A sum of squares for a compass model in a field on an infinite stub chain

Each site has a spin ½ with Pauli matrices X, Y, Z, and a string is a product of these. H is the sum of h over all shifts of the site numbers by multiples of 3. Enclose the ground-state energy per cell, e₀, for
  (a) h = 2X₁X₂ + 2Z₁Z₃ − 3Y₃Y₄ − X₁ − 2X₂ − X₃
  (b) h = Z₁Z₂ − 2X₁X₃ + Y₃Y₄ − Y₁ − Y₂ − 2Y₃
  (c) h = Z₁Z₂ + Y₁Y₃ + X₃X₄ − 2X₁ − 2X₂ − 2X₃

Bounds are rounded outwards (lower ones down, upper ones up). Unless stated otherwise, percentages come from the rounded numbers as printed.

(a) Giving each term its own lowest eigenvalue, e₀ ≥ −11. The aim is to write the energy as a constant plus squares A†A, whose means cannot be negative. H is unchanged by shifts. Average the ground state over them, and write ≃ between operators that then have equal means. In A†A, two strings with real coefficients leave a cross term only if they commute, and a relative factor i reverses that. Take
  A₁ = 4 + 3X₄X₅ − 2X₅ − 2iY₃Z₄X₅
    A₁†A₁ = 33 + 24X₄X₅ − 16X₅ − 12X₄ − 12Y₃Y₄ ≃ 33 + 24X₁X₂ − 16X₂ − 12X₁ − 12Y₃Y₄
  A₂ = 3Y₃ − 2Y₄ + iZ₃ + 2iZ₁X₃
    A₂†A₂ = 18 − 12Y₃Y₄ − 6X₃ + 12Z₁Z₃
Let W = A₁†A₁ + 2A₂†A₂, and compare it with the energy term by term:
operator | coefficient in W | in 12h
X₁X₂ | 24 | 24
Z₁Z₃ | 2·12 = 24 | 24
Y₃Y₄ | −12 + 2·(−12) = −36 | −36
X₁ | −12 | −12
X₂ | −16 | −24
X₃ | 2·(−6) = −12 | −12
1 | 33 + 2·18 = 69 | 0
So 12h ≃ W − 69 − 8X₂. As ⟨W⟩ ≥ 0 and no string's mean exceeds 1 in size, e₀ ≥ (−69 − 8)/12 = −77/12 ≥ −6.4167.

For an upper bound, take these blocks side by side (unnormalized, with Z = 1 on ↑), repeated every three sites:
  |↑⟩ + |↓⟩ on site 2, with ⟨X₂⟩ = 1
  3|↑↑⟩ + 2|↓↑⟩ − 3|↓↓⟩ on sites 3 and 4, with ⟨X₃⟩ = 6/11, ⟨Z₃⟩ = −2/11, ⟨X₄⟩ = −6/11, ⟨Z₄⟩ = 2/11, ⟨Y₃Y₄⟩ = 9/11
A term's mean is the product of its parts' means in the blocks. This gives ⟨h⟩ = 2·(−6/11) + 2·(2/11)·(−2/11) − 3·(9/11) + 6/11 − 2 − 6/11 = −679/121 ≤ −5.6115.

Hence −6.4167 ≤ e₀ ≤ −5.6115, a gap of 14% of the trial energy's depth below the spectrum's mean (at 0). A ring of 12 sites gives −5.983 (uncertified). Of the unrounded lower bound's slack in that ring, in shares rounded to add up, the squares in turn hold 39%, 61%, and the leftover terms 0%.

(b) Term by term, e₀ ≥ −8. Average as before. Take
  A₁ = 4 + 3Y₃Y₄ − 3Y₃ − 4Y₄
    A₁² = 50 + 48Y₃Y₄ − 48Y₃ − 50Y₄ ≃ 50 + 48Y₃Y₄ − 48Y₃ − 50Y₁
  A₂ = 3 + 2Z₁Z₂ − 2Y₂ − iY₁Z₂X₃
    A₂†A₂ = 18 + 12Z₁Z₂ − 12Y₂ − 4X₁X₃ − 4Y₁X₂X₃
  A₃ = 5 − 6X₁X₃ − iZ₁X₂ + 4iX₁Z₃ − iX₁Z₃Y₄
    A₃†A₃ = 79 − 60X₁X₃ + 12Y₁X₂X₃ − 48Y₃ + 12Y₃Y₄ − 8Y₄ ≃ 79 − 60X₁X₃ + 12Y₁X₂X₃ − 48Y₃ + 12Y₃Y₄ − 8Y₁
Let W = A₁² + 6A₂†A₂ + 2A₃†A₃:
operator | in W | in 72h
Z₁Z₂ | 6·12 = 72 | 72
X₁X₃ | 6·(−4) + 2·(−60) = −144 | −144
Y₃Y₄ | 48 + 2·12 = 72 | 72
Y₁ | −50 + 2·(−8) = −66 | −72
Y₂ | 6·(−12) = −72 | −72
Y₃ | −48 + 2·(−48) = −144 | −144
Y₁X₂X₃ | 6·(−4) + 2·12 = 0 | 0
1 | 50 + 6·18 + 2·79 = 316 | 0
So 72h ≃ W − 316 − 6Y₁. Thus e₀ ≥ (−316 − 6)/72 = −161/36 ≥ −4.4723.

For an upper bound, take the state, repeated every three sites:
  −i|↑↑↑⟩ + 3|↑↑↓⟩ + 2|↑↓↑⟩ + 4i|↑↓↓⟩ + 4|↓↑↑⟩ + 2i|↓↑↓⟩ + 3i|↓↓↑⟩ − |↓↓↓⟩ on sites 1, 2 and 3, with ⟨Y₁⟩ = ⟨X₁X₃⟩ = 2/3, ⟨Y₂⟩ = 14/15, ⟨Y₃⟩ = 11/15, ⟨Z₁Z₂⟩ = −1/3
This gives ⟨h⟩ = −1/3 − 2·(2/3) + (11/15)·(2/3) − 2/3 − 14/15 − 2·(11/15) = −191/45 ≤ −4.2444.

Hence −4.4723 ≤ e₀ ≤ −4.2444, a gap of 5.4% of the trial energy's depth below the spectrum's mean (at 0). A ring of 12 sites gives −4.297. The squares hold 39%, 14%, 26%, and the leftover terms 21%.

(c) Term by term, e₀ ≥ −9. Average as before. Take
  A₁ = 3 + Z₁Z₂ − 3X₂
    A₁² = 19 + 6Z₁Z₂ − 18X₂
  A₂ = 9 + 3Y₁Y₃ + 2X₃X₄ − 9X₃ − 3X₄ − iY₁Z₃X₄
    A₂†A₂ = 185 + 50Y₁Y₃ + 96X₃X₄ − 174X₃ − 90X₄ ≃ 185 + 50Y₁Y₃ + 96X₃X₄ − 174X₃ − 90X₁
  A₃ = 10Y₁ + 4Y₃ + 9iZ₁ + 3iX₁Z₂
    A₃†A₃ = 206 + 80Y₁Y₃ − 180X₁ + 60Z₁Z₂
Let W = 20A₁² + 2A₂†A₂ + A₃†A₃:
operator | in W | in 180h
Z₁Z₂ | 20·6 + 60 = 180 | 180
Y₁Y₃ | 2·50 + 80 = 180 | 180
X₃X₄ | 2·96 = 192 | 180
X₁ | 2·(−90) − 180 = −360 | −360
X₂ | 20·(−18) = −360 | −360
X₃ | 2·(−174) = −348 | −360
1 | 20·19 + 2·185 + 206 = 956 | 0
So 180h ≃ W − 956 − 12X₃X₄ − 12X₃. Thus e₀ ≥ (−956 − 12 − 12)/180 = −49/9 ≥ −5.4445.

For an upper bound, take the state, repeated every three sites:
  3|↑↑↑⟩ + 2|↑↑↓⟩ + 4|↑↓↑⟩ + 3|↑↓↓⟩ + 3|↓↑↑⟩ + 4|↓↑↓⟩ + 2|↓↓↑⟩ + 3|↓↓↓⟩ on sites 1, 2 and 3, with ⟨X₁⟩ = 17/19, ⟨X₂⟩ = ⟨X₃⟩ = 18/19, ⟨Y₁Y₃⟩ = ⟨Z₁Z₂⟩ = −6/19
This gives ⟨h⟩ = −6/19 − 6/19 + (18/19)·(17/19) − 2·(17/19) − 2·(18/19) − 2·(18/19) = −1936/361 ≤ −5.3628.

Hence −5.4445 ≤ e₀ ≤ −5.3628, a gap of 1.5% of the trial energy's depth below the spectrum's mean (at 0). A ring of 12 sites gives −5.376. The squares hold 9%, 60%, 2%, and the leftover terms 29%.